A local average in the hard-core lattice gas on a three-dimensional net with coordination 5 and 6

The infinite net has sites A, B and C in each cell (x,y,z). The bonds are A–B(1,0,0), A–B(1,1,0), A–C, A–C(0,0,−1), A–C(0,1,−1), B–C, B–C(0,−1,0), B–C(0,0,−1) and their translates, where a bare letter means cell 0. Each site holds n = 0 or 1 particles. The Boltzmann weight has a factor (1 − nᵢnⱼ) for each bond and (1/4)^nᵢ for each site. Bound ⟨nᵢ⟩ on site A, averaged over the lattice's symmetries, in any periodic Gibbs state.

Bounds are rounded outwards (lower ones down, upper ones up), and the gaps between them come from the printed numbers.

Averaging over lattice symmetries keeps a state Gibbs. In a Gibbs state any finite set of free sites has Boltzmann probabilities given its boundary (the Dobrushin–Lanford–Ruelle equations), but the boundary's distribution is unknown. So any quantity's average lies between its least and greatest conditional mean, and terms that average to zero by symmetry may be added to it first. The tables give these conditional means, with one boundary state for each distinct row of means, and in each ⟨X⟩ is the wanted average. Boundary states that break an exclusion, or leave the free sites no allowed state, cannot occur and are left out.

Let site 0 = A be free, with the boundary 1 = B(1,0,0), 2 = B(1,1,0), 3 = C, 4 = C(0,0,−1), 5 = C(0,1,−1). Take X = n₀ and Y = (n₁ + n₂)/2. By symmetry ⟨X⟩ = ⟨Y⟩.
boundary | odds 0:1 | X | Y | X − (X − Y) | X − (1/6)(X − Y)
00000 | 4:1 | 1/5 | 0 | 0 | 1/6
00001 | 1:0 | 0 | 0 | 0 | 0
01000 | 1:0 | 0 | 1/2 | 0.500 | 0.083
11000 | 1:0 | 0 | 1 | 1.000 | 1/6
X − (X − Y) is least at 00000 and 00001, so ⟨X⟩ ≥ 0. X − (1/6)(X − Y) is greatest at 00000 and 11000, so ⟨X⟩ ≤ 1/6.

Let sites 0 = A and 1 = B(1,0,0) be free, with the boundary 2 = B(1,1,0), 3 = C, 4 = C(0,0,−1), 5 = C(0,1,−1), 6 = A(0,−1,0), 7 = C(1,0,0), 8 = C(1,−1,0), 9 = C(1,0,−1). Take X = (n₀ + n₁)/2 and Y = (n₂ + n₆)/2. By symmetry ⟨X⟩ = ⟨Y⟩.
boundary | odds 00:01:10 | X | Y | X − (X − Y) | X − (2/17)(X − Y)
00000000 | 4:1:1 | 1/6 | 0 | 0 | 5/34
00000001 | 4:0:1 | 1/10 | 0 | 0 | 0.088
00001000 | 4:0:1 | 1/10 | 1/2 | 0.500 | 5/34
00010001 | 1:0:0 | 0 | 0 | 0 | 0
00011000 | 1:0:0 | 0 | 1/2 | 0.500 | 0.059
10001000 | 1:0:0 | 0 | 1 | 1.000 | 0.118
X − (X − Y) is least at 00000000, 00000001 and 00010001, so ⟨X⟩ ≥ 0. X − (2/17)(X − Y) is greatest at 00000000 and 00001000, so ⟨X⟩ ≤ 5/34.

Using every such identity gives a linear program for the boundary states' probabilities. Each row below adds one set of free sites, which replaces any that it contains. Gaps are relative to |⟨nᵢ⟩|, which is 0.116 at the last row's midpoint.
region added | unknowns | ⟨nᵢ⟩ ≥ | ⟨nᵢ⟩ ≤ | gap | time
each single site | 44 | 0.068 | 0.167 | 85% | 0.01 s
A, B(1,0,0) | 102 | 0.068 | 0.144 | 66% | 0.02 s
A, C | 234 | 0.093 | 0.133 | 34% | 0.03 s
C(0,0,−1), A | 450 | 0.106 | 0.123 | 15% | 0.1 s
A, A(0,1,0), B(1,1,0) | 684 | 0.109 | 0.123 | 12% | 0.3 s
C(0,1,−1), A, A(0,1,0) | 864 | 0.110 | 0.123 | 11% | 0.6 s
A, B(1,0,0), A(0,1,0), B(1,1,0) | 1,728 | 0.110 | 0.122 | 10% | 3 s

In row 5, the range is [0.000, 0.201] from one region and its own symmetries alone, [0.083, 0.143] with identities between single sites and [0.107, 0.129] with those between pairs. The largest shifts, in total variation, that each neighbour alone can cause in a site's distribution sum to as much as 6×1/5 = 1.20, so Dobrushin's criterion does not apply. With the weight (1/4)^(nᵢ) changed to w^(nᵢ), row 5 gives [0.064, 0.067] at w = 1/10, [0.088, 0.095] at w = 1/6, [0.135, 0.163] at w = 2/5 and [0.153, 0.203] at w = 3/5.